Local-energy lower bounds in the Pᵉ sector of charges −1, −1, +1 with masses 6, 1, 2

Particles 1, 2 and 3 have charges −1, −1, +1 and masses 6, 1, 2, and move in continuous space. With ħ = 1,
H = p₁²/12 + p₂²/2 + p₃²/4 − 1/r₁ − 1/r₂ + 1/r₁₂,
where r₁ and r₂ are measured from particle 3 and p₃ = −p₁ − p₂.
The Pᵉ sector has L = 1 and even parity. It has no s orbitals, so its continuum starts at E∞ = −0.1875, the 2p energy of the pair (1, 3), whose reduced mass is 1.5. Bound the bottom E₁ of its spectrum from below without knowing any higher level, with gaps relative to |E∞|.

Bounds are rounded outwards (lower ones down, upper ones up). Gaps come from the printed numbers, as does the final percentage, which is rounded up.

Barta's inequality. Every function of the sector with L_z = 1 is A times a function of r₁, r₂, r₁₂, with wⱼ = xⱼ + iyⱼ and A = w₁z₂ − z₁w₂. Take φ = N exp(−S) with N = A, which needn't be normalizable. Writing ψ = φf gives ⟨H⟩ = ∫ |φ|² Σᵢ|∇ᵢf|²/(2mᵢ) + ⟨Hφ/φ⟩, so E₁ is at least the infimum of the local energy Hφ/φ = V + Σᵢ(ΔᵢS − |∇ᵢS|² + 2∇ᵢS·∇ᵢN/N)/(2mᵢ), as the kinetic energy annihilates N. The poles of the potential V cancel if S's slope in each distance is exactly that pair's reduced mass times its attraction, divided by 1 plus the order of N's zero where that pair meets, here 1.5 × 1/2, (2/3) × 1/2 and −(6/7) × 1/2. That gives S₀ = 0.75r₁ + (1/3)r₂ − (3/7)r₁₂ and, with θᵢ the angle at particle i,
Hφ/φ = −127/336 + (3/56) cos θ₁ + (1/7) cos θ₂ − 0.125 cos θ₃.
This is least on a straight line, since a stationary triangle would need all three cosines' coefficients to share a strict sign. With particle 1, 2 or 3 in the middle it is −139/336, −199/336 or −19/336, so E₁ ≥ −199/336. Dropping the repulsion and p₃² gives −0.875, which is worse. From above, 126 Hylleraas terms reach only −0.18747521, so the bound is E₁ ≤ E∞ ≤ −0.18750000.

Cubic corrections. Take S = S₀ + P/(ℓ² + r₁² + r₂²) with ℓ = 6, where the cubic P leaves those slopes unchanged wherever two particles meet. Hφ/φ is concave in P, so the best P solves a convex problem. Its terms were dropped one at a time, always the one least missed on a sample of triangles. The table admits them in the reverse order, and gives the best bound so far:
term added | E₁ ≥ | gap/|E∞|
r₁₂² | −199/336 | 2.2
r₁(r₂² − r₁₂²) | −0.446 | 1.4
r₂³ | −0.414 | 1.2
r₂(r₁² − r₁₂²) | −0.4 | 1.1
r₁³ | −0.38 | 1.0
r₁₂³ | −0.373 | 0.99
[r₁r₂(r₁ + r₂ − r₁₂) + r₁₂(r₁² + r₂²)/2] | −0.2648 | 0.41
r₁₂(r₁² − r₂²) | −0.2584 | 0.38
r₁² | −0.2486 | 0.33
r₂² | −0.2432 | 0.30
With all the terms, ℓ = 3 gives −0.2478, ℓ = 10 gives −0.2534 and ℓ = 30 gives −0.389.

Certificates. Clearing denominators turns Hφ/φ − E into a polynomial of degree 11, and its Bernstein coefficients are checked to be nonnegative on boxes of size and shape that cover all triangles, however large. With P's coefficients rounded, which can cost a little,
P = 1.1r₁₂² − 0.24r₁(r₂² − r₁₂²) proves E₁ ≥ −0.448;
P = 2.04r₁₂² − 0.633r₁³ − 0.507r₂³ − 0.533r₁₂³ − 0.745r₁(r₂² − r₁₂²) − 0.765r₂(r₁² − r₁₂²) + 0.812[r₁r₂(r₁ + r₂ − r₁₂) + r₁₂(r₁² + r₂²)/2] proves E₁ ≥ −0.265;
P = 2.1r₁² + 1.7r₁₂² − 0.5r₁³ − 0.48r₂³ − 0.39r₁₂³ − 0.66r₁(r₂² − r₁₂²) − 0.52r₂(r₁² − r₁₂²) − 0.2r₁₂(r₁² − r₂²) + 0.65[r₁r₂(r₁ + r₂ − r₁₂) + r₁₂(r₁² + r₂²)/2] proves E₁ ≥ −0.2512. On a few triangles, the local energy of S₀ compares as follows with that for the last P, whose three parts use the unrounded slopes:
r₁, r₂, r₁₂ | Hφ/φ for S₀ | S's three slopes | V | terms linear in S | quadratic term | Hφ/φ
2, 4, 6 | −0.057 | 0.903, 0.326, −0.0218 | −0.583 | 0.818 | −0.194 | 0.041
2, 10, 8 | −0.414 | 0.720, −0.109, 0.262 | −0.475 | 0.503 | −0.123 | −0.095
4, 2, 2 | −0.592 | 0.648, 0.261, −0.148 | −0.250 | 0.412 | −0.311 | −0.149
4, 6, 8 | −0.185 | 0.715, 0.122, 0.137 | −0.292 | 0.262 | −0.207 | −0.237
4, 20, 20 | −0.245 | 0.740, −0.0891, 0.194 | −0.250 | 0.238 | −0.192 | −0.204
8, 10, 2 | −0.414 | 0.691, −0.0578, −0.166 | 0.2750 | −0.0442 | −0.1863 | 0.0445
10, 4, 8 | −0.454 | 0.247, 0.307, 0.138 | −0.225 | 0.277 | −0.119 | −0.067
12, 16, 20 | −0.232 | 0.448, 0.0164, 0.207 | −0.096 | 0.039 | −0.104 | −0.161

What holds the cubic bound down at ℓ = 6. The dual optimum (uncertified) is a distribution over the triangles where Hφ/φ is least. Each row merges nearby triangles and shows the heaviest:
weight | r₁, r₂, r₁₂
53% | 4.5, 10.5, 12.7
16% | ≈ 0, 7.74, 7.74 (flat)
16% | infinitely large, as 1.00 : 1.00 : ≈ 0 (flat)
6% | 2.30, 2.30, ≈ 0 (flat)
4% | infinitely large, as 1.00 : ≈ 0 : 1.00 (flat)
4% | infinitely large, as 0.85 : 0.33 : 1.00
1% | all others

Higher degrees. Take S = S₀ + P/(ℓ² + r₁² + r₂²)ⁿ, with P of degree 2n + 1 and ℓ from a coarse scan:
n | coefficients | ℓ | E₁ ≥ | gap/|E∞| | seconds
1 | 10 | 6 | −0.2432 | 0.30 | 0.4
2 | 40 | 3 | −0.18750188 | 1.0e-5 | 10
At n = 2 the search stopped at its tolerance, 1e-5 of the energy.
So −0.18750188 ≤ E₁ ≤ −0.18750000. That doesn't decide whether particle 2 binds, but any binding is under 0.0011% of |E∞|.